Testing the textbook uncertainty estimate for a linear-plus-quadratic potential in four dimensions

(a) A particle in four dimensions has H = −∇² + V with V = 2r² + r/4 (ħ²/2m = 1). E₀ is its lowest energy. The kinetic energy here is at least 4/⟨r²⟩. Let C be the minimum over s > 0 of F = 4/s² + V(s). Prove or refute the claim E₀ ≥ C.
(b) E₀ is its lowest energy with angular momentum ℓ = 2. The kinetic energy here is at least 16/⟨r²⟩. Let C be the minimum over s > 0 of F = 16/s² + V(s). The rest is as in (a).

Bounds, including those on C, are rounded outwards (lower ones down, upper ones up). Gaps and percentages come from the rounded numbers as printed.

(a) The ground state has no node, so work among radial states. Here ∇²ψ = ψ″ + 3ψ′/r, with weight r³.

Jensen's inequality would settle it if V were convex in r², but r/4 is concave in it. Here F = 2s² + s/4 + 4/s², and
  s²(F − 119/20) = 2s⁴ + s³/4 − 119s²/20 + 4 = s(s − 7/6)²(2s + 59/12) + (14/5)(s − 2065/1728)² + 2053/1492992 ≥ 0
while F(7/6) = 49/18 + 7/24 + 144/49 = 21001/3528 < 5.95267. So C is at most that, and at least 119/20 = 5.95.

The state ψ = e^(−a²r²/2) has ⟨rⁿ⁺²⟩/⟨rⁿ⟩ = (n + 4)/(2a²) and ⟨r⟩ = 3√π/(4a), and kinetic energy 2a². So ⟨H⟩ = 2a² + 4/a² + 3√π/(16a), which has a minimum near a = 1.20, and a = 6/5 gives E₀ ≤ 72/25 + 25/9 + 5√π/32 < 5.93473. That is less than C, so the claim is false.

A valid lower bound. For real W(r), integrating ‖ψ′ + Wψ‖² by parts gives H = A†A + U, with A = d/dr + W and U = V + div W − W², where div W = W′ + 3W/r (it is enough to treat ψ that vanish near r = 0). As A†A ≥ 0, E₀ ≥ inf U, and a number lies under U if the difference can be written with no negative term. With W = ar, U = (2 − a²)r² + r/4 + 4a, and inf U is largest near a = 1.41. For W = 141r/100,
  div W = 141/25 and W² = 19881r²/10000
  U = 119r²/10000 + r/4 + 141/25
  U − 141/25 = 119r²/10000 + r/4 ≥ 0
so E₀ ≥ 141/25 = 5.64.

So 5.64000 ≤ E₀ ≤ 5.93473, a gap of 5.0% of the zero-point energy. Numerically (uncertified) E₀ ≈ 5.934569. On the same scale the lower bound misses it by 5.0%, and the upper by 0.0027%. C ≈ 5.952228 lies above the numerical E₀ by 0.30% of that scale.

(b) Writing ψ = r²Yf(r), with Y a spherical harmonic, makes f a radial function in 8 dimensions, with ∇²f = f″ + 7f′/r and weight r⁷.

Jensen's inequality would settle it if V were convex in r², but r/4 is concave in it. Here F = 2s² + s/4 + 16/s², and
  s²(F − 2933/250) = 2s⁴ + s³/4 − 2933s²/250 + 16 = (s − 5/3)²(2s² + 83s/12 + 20491/3600) + (1369/18000)(s − 175/111)² ≥ 0
while F(5/3) = 50/9 + 5/12 + 144/25 = 10559/900 < 11.73223. So C is at most that, and at least 2933/250 = 11.732.

The state f = e^(−a²r²/2) has ⟨rⁿ⁺²⟩/⟨rⁿ⟩ = (n + 8)/(2a²) and ⟨r⟩ = 35√π/(32a), and kinetic energy 4a². So ⟨H⟩ = 4a² + 8/a² + 35√π/(128a), which has a minimum near a = 1.20, and a = 6/5 gives E₀ ≤ 144/25 + 50/9 + 175√π/768 < 11.71944. That is less than C, so the claim is false.

A valid lower bound. For real W(r), integrating ‖f′ + Wf‖² by parts gives H = A†A + U, with A = d/dr + W and U = V + div W − W², where div W = W′ + 7W/r (it is enough to treat f that vanish near r = 0). With W = ar, U = (2 − a²)r² + r/4 + 8a, and inf U is largest near a = 1.41. For W = 141r/100,
  div W = 282/25 and W² = 19881r²/10000
  U = 119r²/10000 + r/4 + 282/25
  U − 282/25 = 119r²/10000 + r/4 ≥ 0
so E₀ ≥ 282/25 = 11.28.

So 11.28000 ≤ E₀ ≤ 11.71944, a gap of 3.7% of the height above the bottom of the well. Numerically (uncertified) E₀ ≈ 11.719410. On the same scale the lower bound misses it by 3.7%, and the upper by 0.00026%. C ≈ 11.732222 lies above the numerical E₀ by 0.11% of that scale.